Handy–Bessis bounds for the potential 1/r − 2r² + 0.5r⁴ inside a hard wall at r = 6 (two dimensions, ℓ = 1)

A particle in two dimensions has H = p² + V(r) inside a hard wall at r = 6, with V = 1/r − 2r² + 0.5r⁴ and ħ = 2m = 1. Its angular momentum is ℓ = 1. Bound the lowest level of this sector, E₀.

Bounds, including derived ones, are rounded outwards (lower ones down, upper ones up). Widths and widening factors come from the printed numbers.

The reduced radial function u obeys −u″ + Uu = Eu, with U = 0.75r⁻² + r⁻¹ − 2r² + 0.5r⁴, and vanishes at the origin like r^(3/2). The lowest state has no node, so μₜ = ∫rᵗ Gu dr, with G = r^(3/2), are the moments of a positive measure. For a test function Gh, (H − E)Gh = GR with
  R = −h″ − 3r⁻¹h′ + (0.5r⁴ − 2r² + r⁻¹ − E)h.
At E = E₀, ∫GRu dr = −σh(6), where σ = r^(3/2) |u′| at r = 6. Taking h = rᵗ gives
  0.5μₜ₊₄ − 2μₜ₊₂ − Eμₜ + μₜ₋₁ − t(t + 2)μₜ₋₂ + σ·6ᵗ = 0
With μ₀ = 1, in terms of E, μ₁, μ₋₁, μ₂, μ₃ and μ₄,
  σ = E − μ₋₁ + 2μ₂ − 0.5μ₄
  μ₅ = −2 − 12E + 2Eμ₁ + 18μ₋₁ − 24μ₂ + 4μ₃ + 6μ₄
  μ₆ = 16 − 72E − 2μ₁ + 72μ₋₁ − 144μ₂ + 2Eμ₂ + 40μ₄
  μ₇ = −8 − 480E + 30μ₁ + 8Eμ₁ + 504μ₋₁ − 962μ₂ + 16μ₃ + 2Eμ₃ + 240μ₄

Their Hankel matrix must be positive, also when weighted by 6r⁻¹ − 1. For instance,
  μ₃μ₅ − μ₄² = −2μ₃ − 12Eμ₃ + 2Eμ₁μ₃ − 24μ₂μ₃ + 4μ₃² + 6μ₃μ₄ + 18μ₃μ₋₁ − μ₄² ≥ 0
Where that fails, some h has R > 0 and is not negative at a wall, which the integral above forbids at E₀. At E = 0,
  h = r² − 6r + 9.4
  h′ = 2r − 6
  h″ = 2
  R = 0.5r⁶ − 3r⁵ + 2.7r⁴ + 12r³ − 18.8r² + r − 14 + 27.4r⁻¹
R is positive for 0 < r < 6, with minimum 0.37 at r ≈ 1.61. As h > 0 too, the local energy E + R/h exceeds E, and E₀ > 0 (Barta).
At E = 1.46,
  h = −r⁸ + 20r⁷ − 150r⁶ + 540r⁵ − 956r⁴ + 743r³ − 229r² − 15r + 441
  h′ = −8r⁷ + 140r⁶ − 900r⁵ + 2700r⁴ − 3824r³ + 2229r² − 458r − 15
  h″ = −56r⁶ + 840r⁵ − 4500r⁴ + 10800r³ − 11472r² + 4458r − 458
  R = −0.5r¹² + 10r¹¹ − 73r¹⁰ + 230r⁹ − 176.54r⁸ − 738.7r⁷ + 2116.5r⁶ − 3691.9r⁵ + 9814.26r⁴ − 20910.78r³ + 23139.34r² − 11352.1r + 1173.14 + 486r⁻¹
R is positive for 0 < r < 6, with minimum 0.87 at r ≈ 1.59. Also h > 0, so E₀ > 1.46.
At E = 2.6,
  h = r⁴ − 9r³ + 28r² − 32r + 6.3
  h′ = 4r³ − 27r² + 56r − 32
  h″ = 12r² − 54r + 56
  R = 0.5r⁸ − 4.5r⁷ + 12r⁶ + 2r⁵ − 55.45r⁴ + 88.4r³ − 118.4r² + 246.2r − 272.38 + 102.3r⁻¹
R is positive for 0 < r < 6, with minimum 0.40 at r ≈ 2.33. Here h(6) = 174.3, and h changes sign at r ≈ 0.246 and 2.68. Kept only where h < 0, so that hR < 0, the test function is a trial state of energy below E, so E₀ < 2.6.
At E = 1.62,
  h = r⁸ − 17r⁷ + 118r⁶ − 428r⁵ + 868r⁴ − 1008r³ + 724.5r² − 315.7r − 65.2
  h′ = 8r⁷ − 119r⁶ + 708r⁵ − 2140r⁴ + 3472r³ − 3024r² + 1449r − 315.7
  h″ = 56r⁶ − 714r⁵ + 3540r⁴ − 8560r³ + 10416r² − 6048r + 1449
  R = 0.5r¹² − 8.5r¹¹ + 57r¹⁰ − 180r⁹ + 196.38r⁸ + 380.54r⁷ − 1661.91r⁶ + 3740.51r⁵ − 8979.76r⁴ + 18112.36r³ − 22883.29r² + 16355.934r − 6006.076 + 881.9r⁻¹
R is positive for 0 < r < 6, with minimum 0.24 at r ≈ 1.23. Here h(6) = 29306.6, and h changes sign at r ≈ 2.98, so E₀ < 1.62.
The table has the best bounds found as more moments are used, each with an exactly checked h. Diagonalization guides the search for E. The interval's width is relative to the first excitation energy in this sector, E₁ − E₀ ≈ 5.56.

moments up to | matrix size | E₀ | width | seconds
r⁴ | 3 | ≥ −1.4 | — | 0.03
r⁶ | 4 | ≥ 0.3 | — | 0.03
r⁸ | 5 | [0.8, 2.3] | 0.27 | 0.04
r¹⁰ | 6 | [1.38, 1.87] | 0.088 | 0.05
r¹² | 7 | [1.48, 1.603] | 0.022 | 0.06
r¹⁴ | 8 | [1.541, 1.571] | 0.0054 | 0.07
r¹⁶ | 9 | [1.5496, 1.5562] | 0.0012 | 0.1
r²⁰ | 11 | [1.55327, 1.55358] | 5.6×10⁻⁵ | 0.2
r²⁴ | 13 | [1.553439, 1.553453] | 2.5×10⁻⁶ | 0.2
r²⁸ | 15 | [1.55344644, 1.55344696] | 9.4×10⁻⁸ | 0.3

With moments up to r¹⁰: leaving out the matrix weighted by 6r⁻¹ − 1 widens the interval to [−0.7, 3.8], by a factor of 9.2. Leaving out the sign of σ widens the interval to [1.11, 1.87], by a factor of 1.6.

Let E* be the lowest level for ℓ = 2. With test functions r^(5/2) h, and now μₜ = ∫rᵗ r^(5/2) u dr and σ = r^(5/2) |u′| at r = 6,
  R = −h″ − 5r⁻¹h′ + (0.5r⁴ − 2r² + r⁻¹ − E)h
  0.5μₜ₊₄ − 2μₜ₊₂ − Eμₜ + μₜ₋₁ − t(t + 4)μₜ₋₂ + σ·6ᵗ = 0
  σ = E − μ₋₁ + 2μ₂ − 0.5μ₄
  μ₅ = −2 − 12E + 2Eμ₁ + 22μ₋₁ − 24μ₂ + 4μ₃ + 6μ₄
  μ₆ = 24 − 72E − 2μ₁ + 72μ₋₁ − 144μ₂ + 2Eμ₂ + 40μ₄
At E = 3.07,
  h = r⁶ − 12.3r⁵ + 58r⁴ − 128.7r³ + 135r² − 75.8r + 49.74
  h′ = 6r⁵ − 61.5r⁴ + 232r³ − 386.1r² + 270r − 75.8
  h″ = 30r⁴ − 246r³ + 696r² − 772.2r + 270
  R = 0.5r¹⁰ − 6.15r⁹ + 27r⁸ − 39.75r⁷ − 51.57r⁶ + 258.261r⁵ − 495.49r⁴ + 1158.209r³ − 2498.63r² + 3070.406r − 1848.5018 + 428.74r⁻¹
R is positive for 0 < r < 6, with minimum 0.19 at r ≈ 2.46. Also h > 0, so E* > 3.07.
At E = 4,
  h = r⁴ − 8.6r³ + 25r² − 25r + 1.5
  h′ = 4r³ − 25.8r² + 50r − 25
  h″ = 12r² − 51.6r + 50
  R = 0.5r⁸ − 4.3r⁷ + 10.5r⁶ + 4.7r⁵ − 53.25r⁴ + 85.4r³ − 143.6r² + 305.6r − 331 + 126.5r⁻¹
R is positive for 0 < r < 6, with minimum 0.14 at r ≈ 2.10. Here h(6) = 189.9, and h changes sign at r ≈ 0.0640 and 2.55, so E* < 4.
Moments up to r²⁸ put E* in [3.22652004, 3.22652081], and E* − E₀ in [1.67307308, 1.67307437].